Exactly solvable pieces for the spin-3/2 Heisenberg model on the staggered dimer square lattice, J = (1/4, 1, 1/3)

Spins 3/2 sit on the infinite staggered dimer square lattice. Its 2D cell has two sites (A1, A2), and A2(−1,1) is A2 shifted by (−1,1) cells. Each cell's four bonds form three symmetry classes:
class 1, J₁ = 1/4: A1–A2 (making dimers)
class 2, J₂ = 1: A1–A2(−1,1) (making dimers)
class 3, J₃ = 1/3: A1–A2(−1,0), A1–A2(0,1) (making chains)
H = Σ J Sᵢ·Sⱼ counts each bond once, with ħ = 1. Bound the ground-state energy per site, e.

Decimal bounds are rounded outwards (lower ones down, upper ones up). Gaps and percentages come from the printed numbers.

Let cₖ be the mean of ⟨S·S⟩ over class k. The classes have 1/2, 1/2 and 1 bonds per site, so e = (1/8)c₁ + (1/2)c₂ + (1/3)c₃. An operator inequality on a small piece, averaged over its symmetry copies, constrains c₁, c₂ and c₃ in any state. Minimizing e under such constraints gives a lower bound. A piece's sites are numbered as listed, and a sum of spins shares its letter with its quantum number.

Single bonds allow −15/4 ≤ c₁, c₂, c₃ ≤ 9/4, so e ≥ −115/32, with the optimum c = (−15/4, −15/4, −15/4).

Stars.
(a) On the two-arm star {A1, A2, A2(−1,1)}, K = S₂+S₃ and T = S₁+K give S₁·K = (1/2)T(T+1) − (1/2)K(K+1) − 15/8, with minimum −6 at (K, T) = (3, 3/2) (next −9/2 at (2, 1/2), then −7/2 at (3, 5/2)). Its bonds 1–2 (class 1) and 1–3 (class 2) give c₁ + c₂ ≥ −6, which the last optimum's −15/2 violates.
(b) The two-arm star {A1, A2(−1,0), A2(−1,1)} has the levels of (a). Its bonds 1–3 (class 2) and 1–2 (class 3) give c₂ + c₃ ≥ −6, which the last optimum's −15/2 violates.
By c₂ ≥ −15/4, (a) and (b), e = (1/24)c₂ + (1/8)(c₁ + c₂) + (1/3)(c₂ + c₃) ≥ −5/32 − 3/4 − 2 = −93/32, now at c = (−9/4, −15/4, −9/4).

Complete multipartite pieces.
(c) On the square {A1, A1(1,0), A2, A2(0,1)} (opposite corners first), K = S₁+S₂, L = S₃+S₄ and T = K+L give K·L = (1/2)T(T+1) − (1/2)L(L+1) − (1/2)K(K+1), with minimum −12 at (K, L, T) = (3, 3, 0) (next −11 at (3, 3, 1)). Its bonds 1–3 (class 1), 2–4 (class 2) and 1–4, 2–3 (class 3) give c₁ + c₂ + 2c₃ ≥ −12, which the last optimum's −21/2 satisfies.
They gain nothing, as c = (−9/4, −15/4, −9/4) still satisfies the one inequality kept for these pieces.

Trial states give upper bounds.
Put A2 down and A1 up in every cell. Then 1 of 1, 1 of 1 and 2 of 2 bonds are antiparallel, so c = (−9/4, −9/4, −9/4) and e ≤ −69/32 = −2.15625.
On each antiparallel bond of class 2, with i up and j down, now apply exp(−2iθ SˣᵢSʸⱼ), and write s = sin θ, u = cos θ. These gates commute, and a partner of spin S shortens a site's mean spin by u^(2S). Summing 2S over a site's partners gives m = 3. With g = uᵐ⁻¹, a gated bond's ⟨S·S⟩ is multiplied by gᵢgⱼ + s(gᵢ + gⱼ), and any other's by u^(2S) for each partner that its ends don't share:
  c₁ = −(9/4)u⁶
  c₂ = −(9/4)u⁴ − (9/2)su²
  c₃ = −(9/4)u⁶
At s = 0.2, c ≈ (−1.99066, −2.93760, −1.99066) and e ≤ −2.3811.
Or isolate the bond {A1, A2(−1,1)}, repeated in every cell. Rotation-averaged ground states make all other bonds vanish. So e ≤ (−15/4)/2 = −15/8 = −1.875.

Each row keeps the pieces above it, except in the last column. Gaps run from the exact fractions above to the −2.3811 of the gated state, relative to its magnitude.
pieces added | inequalities kept for these pieces (the strongest for each left side) | e ≥ | gap | e ≥ from these and single bonds
single bonds | 6 | −3.5938 | 51% | −3.5938
stars | 8 | −2.9063 | 22% | −2.9063
complete multipartite pieces | 1 | −2.9063 | 22% | −3.2188
The last column also rests on:
  for complete multipartite pieces, e = (3/8)c₂ + (1/12)c₃ + (1/8)(c₁ + c₂ + 2c₃) ≥ −45/32 − 5/16 − 3/2 = −103/32
Of the inequalities kept in all rows together, six aren't printed above, as no bound in the table needs them.

So −2.9063 ≤ e ≤ −2.3811. The gated state leaves slack 0.8124 in c₂ ≥ −15/4, 1.0717 in (a) and 1.0717 in (b). Multiplied by 1/24, 1/8 and 1/3, that is 6%, 26% and 68% of the gap of 0.5252. With e ≤ −2.3811, the inequalities above force c₁ ≤ 1.952; c₂ ≤ −1.516; c₃ ≤ −0.674.

Varying J₃ alone also uses:
  2c₃ ≥ −6, from equal weights on the two-arm star {A1, A2(−1,0), A2(0,1)}
  c₂ + 2c₃ ≥ −33/4, from equal weights on the three-arm star {A1, A2(−1,0), A2(0,1), A2(−1,1)}
  c₁ + c₂ + 2c₃ ≥ −21/2, from equal weights on the four-arm star {A1, A2, A2(−1,0), A2(0,1), A2(−1,1)}
The bound is then a broken line:
J₃ | optimal c | e ≥
0 to 1 | (−9/4, −15/4, −9/4) | −69/32 − (9/4)J₃
1 to 2 | (−9/4, −9/4, −3) | −45/32 − 3J₃